From density inequalities to an energy bound: At³⁵⁺

At³⁵⁺ (tin-like astatine) has 50 electrons and a fixed nucleus, with H = Σᵢ(−½∇ᵢ² − 85/rᵢ) + W (continuum, nonrelativistic, atomic units), where W sums 1/rᵢⱼ over 1225 pairs. A state with density ρ has kinetic energy T ≥ K∫ρ^(5/3) with K = 2.235 (Lieb–Thirring, with Frank, Hundertmark, Jex and Nam's constant), and ⟨W⟩ ≥ D(ρ) − C∫ρ^(4/3) with C = 1.68 (Lieb–Oxford), where D is the Hartree energy. Use them to bound At³⁵⁺'s lowest energy E.

Bounds are rounded outwards (lower ones down, upper ones up). Gaps and percentages come from the printed numbers.

The Hartree–Fock determinant [Kr] 4d¹⁰ 4f⁴ ⁵I gives E ≤ −20605. It has T = 20605 against K∫ρ^(5/3) = 15256, and a repulsion 329 below its Hartree energy against the allowance C∫ρ^(4/3) = 715 (ρ spherically averaged). So Lieb–Thirring gives away 5349, or 26% of T, and Lieb–Oxford 386.

Without W, Lieb–Thirring gives E ≥ −1.471 × 85² × 50^(1/3) ≥ −39154, where the exact shells give −85²(2/2 + 8/8 + 18/18 + 22/32) ≥ −26643. To keep W, use D(ρ) ≥ ∫Vρ − D(σ), which drops D(ρ − σ) ≥ 0. Here σ is a sum of Gaussians of charges q and radii a, with the potential V = Σq erf(r/a)/r. Then E ≥ 50μ − D(σ) + ∫min[Kρ^(5/3) − Cρ^(4/3) − (85/r − V + μ)ρ], minimized over ρ at each point. With (q, a) = (0.71, 0.0051), (4.2, 0.024), (14.8, 0.076), (30.3, 0.21) and μ = −68, E ≥ −31596. That is still 4953 below the bare shells.

Instead, apply Lieb–Thirring only to a share ε of T, just to tame the concave term, and keep the rest exact. As f(ρ) = εKρ^(5/3) − Cρ^(4/3) ≥ −C²ρ/(4εK), that costs about εT + 50C²/(4εK) = 20605ε + 15.8/ε, which suggests ε ≈ 0.028. The full bound is best at ε = 0.027, which leaves 50 electrons in h = −0.4865∇² − 85/r + V − C²/(0.108K), a shift of about 11.7. Then (q, a) = (1.2, 0.01), (5.3, 0.04), (15.5, 0.11), (28, 0.3) gives D(σ) ≤ 5619.73 (the unrounded sum of self-energies near 57.4, 280, 871, 1043 and cross terms near 174, 190, 126, 792, 553, 1533) and, per electron, the lower bounds 1s² −3245.60, 2s² −596.65, 2p⁶ −576.43, 3s² −187.73, 3p⁶ −178.34, 3d¹⁰ −160.96, 4s² −83.51, 4p⁶ −79.34, 4d¹⁰ −71.77, 4f⁴ −61.91, so E ≥ −15806.58 − 5619.73 ≥ −21427.

A better line under f is a tangent to its convex envelope g, taken at the local value of σ: f(ρ) ≥ g(σ) + g′(σ)(ρ − σ). For ε = 0.038, g = f above ρ = (C/(2εK))³ = 968, where the determinant has about 13 electrons. Now h = −0.481∇² − 85/r + V + g′(σ), with (q, a) = (0.16, 0.0053), (1.2, 0.012), (5.3, 0.042), (15.5, 0.11), (28, 0.3). The tables give its terms at a few radii (adding V's parts as rounded), and then its filled levels beside the unscreened ones.

r | σ | V | g′(σ)
0.01 | 82200 | 16 + 91 + 140 + 159 + 105 = 511 | 170
0.02 | 20200 | 8 + 59 + 132 + 157 + 105 = 461 | 44.0
0.05 | 5000 | 3 + 24 + 96 + 149 + 104 = 376 | 3.09
0.1 | 1130 | 2 + 12 + 53 + 124 + 102 = 293 | −7.97
0.2 | 196 | 0.8 + 6.0 + 26.5 + 76.7 + 91.6 = 201.6 | −8.31
0.5 | 11.6 | 0.3 + 2.4 + 10.6 + 31.0 + 55.0 = 99.3 | −8.31
1 | 0.00278 | 0.2 + 1.2 + 5.3 + 15.5 + 28.0 = 50.2 | −8.31

subshell | electrons | −85²/(1.924n²) | determinant's orbital energy | level ≥
1s | 2 | −3755 | −3201 | −3155.39
2s | 2 | −939 | −591 | −585.72
2p | 6 | −939 | −571 | −568.14
3s | 2 | −417 | −182 | −183.43
3p | 6 | −417 | −172 | −174.89
3d | 10 | −417 | −155 | −158.76
4s | 2 | −235 | −75.4 | −79.95
4p | 6 | −235 | −71.0 | −76.03
4d | 10 | −235 | −63.0 | −68.76
4f | 4 | −235 | −53.5 | −58.98

With D(σ) ≤ 5664.79 (the unrounded sum of self-energies near 1.93, 47.9, 267, 871, 1043 and cross terms near 16.5, 22.6, 25.4, 16.8, 164, 190, 126, 787, 553, 1533) and ∫[σg′(σ) − g(σ)] ≤ 194.90, E ≥ −15434.46 − 5664.79 − 194.90 ≥ −21295. Other shares, with σ refitted, give:

ε | constant shift: E ≥ | tangent: E ≥ | gain
0.009 | −22217 | −22215 | 2
0.02 | −21482 | −21437 | 45
0.08 | −22240 | −21455 | 785
0.2 | −25428 | −22167 | 3261

Evaluating each step in the determinant splits the gap (uncertified):

step | constant, ε = 0.027 | tangent, ε = 0.038
Lieb–Oxford | 386 | 386
Lieb–Thirring on εT | 144 | 203
replacing f by a line | 282 | 93
D(ρ − σ) | 1 | 1
the rest (orbital relaxation, mesh and rounding) | 9 | 7

The pointwise, constant and tangent bounds miss the determinant by 53%, 4.0% and 3.3% of its energy. In the last, Lieb–Oxford causes 56% of the gap. The bound −21295 closes 89% of the bare shells' gap. Onsager's smearing, which needs no share of T, gives the best bound, E ≥ −20916. The pointwise, constant and tangent bounds took 0.5, 1 and 6 seconds, but the constant one started from the σ of Onsager's bound, which took 4.